Two equal rooms joined by two doors

The hard box 0 < x < 12, 0 < y < 12 has a thin hard wall at x = 6, open for 0 < y < 5 and 6 < y < 12. Bound the lowest levels of the continuum −∇².

Bounds, including those on the lowest level's shift, are rounded outwards (lower ones down, upper ones up). Gaps and the shift come from the printed numbers.

Without the wall, the first levels are π²/72 = 0.1371 and 5π²/144 = 0.3427. With the doors shut, the first is 5π²/144 = 0.3427. At energy E, the mode sin qy with q = mπ/12 has κ = √(q² − E), and with unit value at the wall and zero at both ends, its slope drops there by D = 2κ coth 6κ.

Weinstein's method lowers the levels by relaxing ψ = 0 on the wall to the single condition ∫gψ dy = 0. Take g = 10 on (5, 5.25), 5 on (5.25, 5.75) and 12 on (5.75, 6), so that G = ∫g sin qy dy = [10 cos(5q) − 5 cos(21q/4) + 7 cos(23q/4) − 12 cos(6q)]/q. At E = 0.207:

m | κ | D | G | G²/D ≤
1 | 0.372104i | −0.5798 | 7.909 | −107.8
2 | 0.25914 | 0.5667 | 1.946 | 6.7
3 | 0.6402 | 1.2816 | −7.2051 | 40.6
4 | 0.9432 | 1.886 | −3.604 | 6.9
5 | 1.2274 | 2.455 | 5.922 | 14.3
6 | 1.5035 | 3.007 | 4.740 | 7.5
7 | 1.775 | 3.550 | −4.284 | 5.2
8 | 2.0444 | 4.089 | −5.222 | 6.7
9 | 2.312 | 4.624 | 2.570 | 1.5
10 | 2.578 | 5.156 | 5.039 | 5.0

The later terms add at most 11.6, for a total of at most −1.8. A negative total means that the constraint removes the one level below E, so λ₁ ≥ 0.207. From above, let ψ solve −∇²ψ = Eψ in each room. Across the doors it is piecewise linear, with 0 at the ends and 4 at 2.5, 3 at 4.5, 4 at 6.5 and 6 at 9. Its transform is F = [21/10 sin(5q/2) + 11/2 sin(9q/2) − 6 sin(5q) − 8 sin(6q) + 36/5 sin(13q/2) + 14/5 sin(9q)]/q². At E = 0.216:

m | κ | D | F | F²D ≤
1 | 0.38401i | −0.6918 | 24.548 | −416.8
2 | 0.24115 | 0.5388 | −6.369 | 21.9
3 | 0.63313 | 1.268 | 12.006 | 182.8
4 | 0.9384 | 1.877 | 3.963 | 29.5
5 | 1.2237 | 2.447 | −4.785 | 56.1
6 | 1.5005 | 3.001 | −2.386 | 17.1
7 | 1.7727 | 3.545 | 0.918 | 3.0
8 | 2.042 | 4.084 | 2.191 | 19.7
9 | 2.310 | 4.620 | −0.884 | 3.7
10 | 2.5764 | 5.153 | −2.349 | 28.5

The later terms add at most 48.9, for a total of at most −5.6. This has the sign of ∫|∇ψ|² − Eψ², so λ₁ ≤ 0.216. With several functions of each kind the sums become matrices, whose negative eigenvalues count the levels. The first row below starts afresh, with a constant g on each piece of wall and a single hat function in each door, and later rows subdivide these, most finely near the wall's tips. Levels that the first row already fixes to within 0.05% are left out.

functions g, ψ | λ₁ | λ₃ | λ₅ | λ₁'s gap/shift | time
1, 2 | 0.206 to 0.238 | 0.348 to 0.372 | 0.685 to 0.703 | 24% | 70 ms
4, 6 | 0.2080 to 0.2138 | 0.3535 to 0.3601 | 0.686 to 0.701 | 4.4% | 0.1 s
8, 14 | 0.2091 to 0.2103 | 0.3541 to 0.3553 | 0.6862 to 0.6879 | 0.90% | 0.2 s
18, 30 | 0.20955 to 0.20968 | 0.3543 to 0.3545 | 0.6862 to 0.6865 | 0.098% | 0.3 s

The shift of λ₁ from the shut room is 0.1330 to 0.1332, and the table divides by the first. This shift is also the splitting from the lowest odd state, since that ignores the doors.